Lowest level of an undecomino with hard, attractive and free walls

A B C ·
D E F G
H I J K

In the union of these 11 unit squares, a particle has the energy ∫|∇ψ|² + ∮αψ², so that ∂ψ/∂n + αψ = 0 on the boundary. Here α = 0 (free, or Neumann) along the top of G; α = −1 along the bottom of HIJK and the right of C; and α = ∞ (hard, ψ = 0) on every other wall. Bound the lowest eigenvalue λ, in the continuum, and decide its sign. Also bound s = ∫ψ² over the walls with α = −1, for the normalized ground state.

Bounds are rounded outwards (lower ones down, upper ones up). Gaps and the bounds on s come from the printed numbers.

Along a straight run of squares, the energy per unit probability is at least the lowest level of an interval with the same length and end coefficients.

direction | runs | length | α at the ends | level ≥
along x | ABC | 3 | −1, ∞ | −0.9899
along x | DEFG, HIJK | 4 | ∞, ∞ | 0.6168
along y | ADH, BEI, CFJ | 3 | −1, ∞ | −0.9899
along y | GK | 2 | −1, 0 | −1.0665

No square's two runs are cheaper than A's, so slicing gives λ ≥ −1.9798.

From above, try a piecewise bilinear ψ with these corner values:

 0  0  0  0  ·
 0  1  2  2  0
 0  4  6  4  0
 0 11 16 11  0

Summed over A to K, ∫|∇ψ|² = (4 + 16 + 24 + 60 + 88 + 64 + 64 + 460 + 516 + 516 + 460)/6 = 1136/3 and ∫ψ² = (4 + 28 + 48 + 84 + 424 + 472 + 112 + 724 + 3336 + 3336 + 724)/36 = 2323/9. The integral of ψ² is 1352/3 where α = −1. So λ ≤ −648/2323 ≤ −0.2789.

Hersch's method gives each shared edge its own number p, and adds p∫ψ² over that edge to the energy on one side and −p∫ψ² on the other, which changes nothing in total. Each square then separates into intervals with these Robin coefficients at their ends (α at walls), and λ is at least the lowest square's level. The table gives each interval's two coefficients and its ground state, with rounded constants and coordinates measured within the square, and adds up the exact levels, each rounded down.

square | x ends: ground state | y ends: ground state | level ≥
A | (∞, −0.817): sin(0.728x) | (−1.289, ∞): sinh(0.959(1−y)) | 0.5293 − 0.9188 = −0.3895
B | (0.817, −0.076): cos(0.735x − 0.84) | (−1.292, ∞): sinh(0.964(1−y)) | 0.5403 − 0.9289 = −0.3886
C | (0.076, −1): cosh(1.18x + 0.064) | (−0.64, ∞): sin(1.00(1−y)) | −1.3942 + 1.0054 = −0.3888
D | (∞, −0.795): sin(0.768x) | (−1.026, 1.289): sinh(0.989(1−y) + 1.0) | 0.5903 − 0.9789 = −0.3886
E | (0.795, −0.083): cos(0.720x − 0.83) | (−0.997, 1.292): sinh(0.953(1−y) + 0.95) | 0.5184 − 0.9088 = −0.3904
F | (0.083, 0.671): cos(0.801x − 0.10) | (−0.957, 0.64): cosh(1.02(1−y) + 0.74) | 0.6411 − 1.0317 = −0.3906
G | (−0.671, ∞): sin(0.962(1−x)) | (−0.936, 0): cosh(1.15(1−y)) | 0.9244 − 1.3141 = −0.3897
H | (∞, −0.791): sin(0.776x) | (−1, 1.026): sinh(0.996(1−y) + 2.1) | 0.6014 − 0.9920 = −0.3906
I | (0.791, −0.008): cos(0.781x − 0.79) | (−1, 0.997): cosh(1.00(1−y) + 3.2) | 0.6104 − 1.0010 = −0.3906
J | (0.008, 0.78): cos(0.789x − 0.010) | (−1, 0.957): cosh(1.01(1−y) + 1.8) | 0.6232 − 1.0137 = −0.3905
K | (−0.78, ∞): sin(0.795(1−x)) | (−1, 0.936): cosh(1.01(1−y) + 1.6) | 0.6316 − 1.0205 = −0.3889

Hence λ ≥ −0.3906, set by F, H and I. Subdividing tightens this. Each row below uses the optimal p on its grid for the lower bound, and Rayleigh–Ritz with piecewise biquadratic functions for the upper one. The best trial state's kinetic energy is 1.63. Graded parts grow as 1:3:5:… from both ends.

parts per side | numbers p | functions | lower | upper | gap/kinetic energy | time
1 | 15 | 41 | −0.3903 | −0.3854 | 0.30% | 10 ms
2 equal | 74 | 171 | −0.3884 | −0.3872 | 0.074% | 20 ms
4 graded | 324 | 695 | −0.38771 | −0.38739 | 0.020% | 40 ms
8 graded | 1352 | 2799 | −0.387505 | −0.387427 | 0.0048% | 0.1 s
16 graded | 5520 | 11231 | −0.387451 | −0.387431 | 0.0012% | 0.6 s

The attraction pulls λ below zero, which the bilinear trial state is the first to prove.

If α = −1 is changed to β, the old ground state shows that the new level is at most −0.387431 + (β + 1)s.

β | lower | upper | hence
−1.5 | −1.6367 | −1.6365 | s ≤ 2.50
−1.1 | −0.59833 | −0.59829 | s ≤ 2.11
−0.9 | −0.19527 | −0.19523 | s ≥ 1.92
−0.5 | 0.40313 | 0.40318 | s ≥ 1.58

The best biquadratic trial state has s = 2.01, with 99.5% along the bottom of HIJK and 0.5% along the right of C.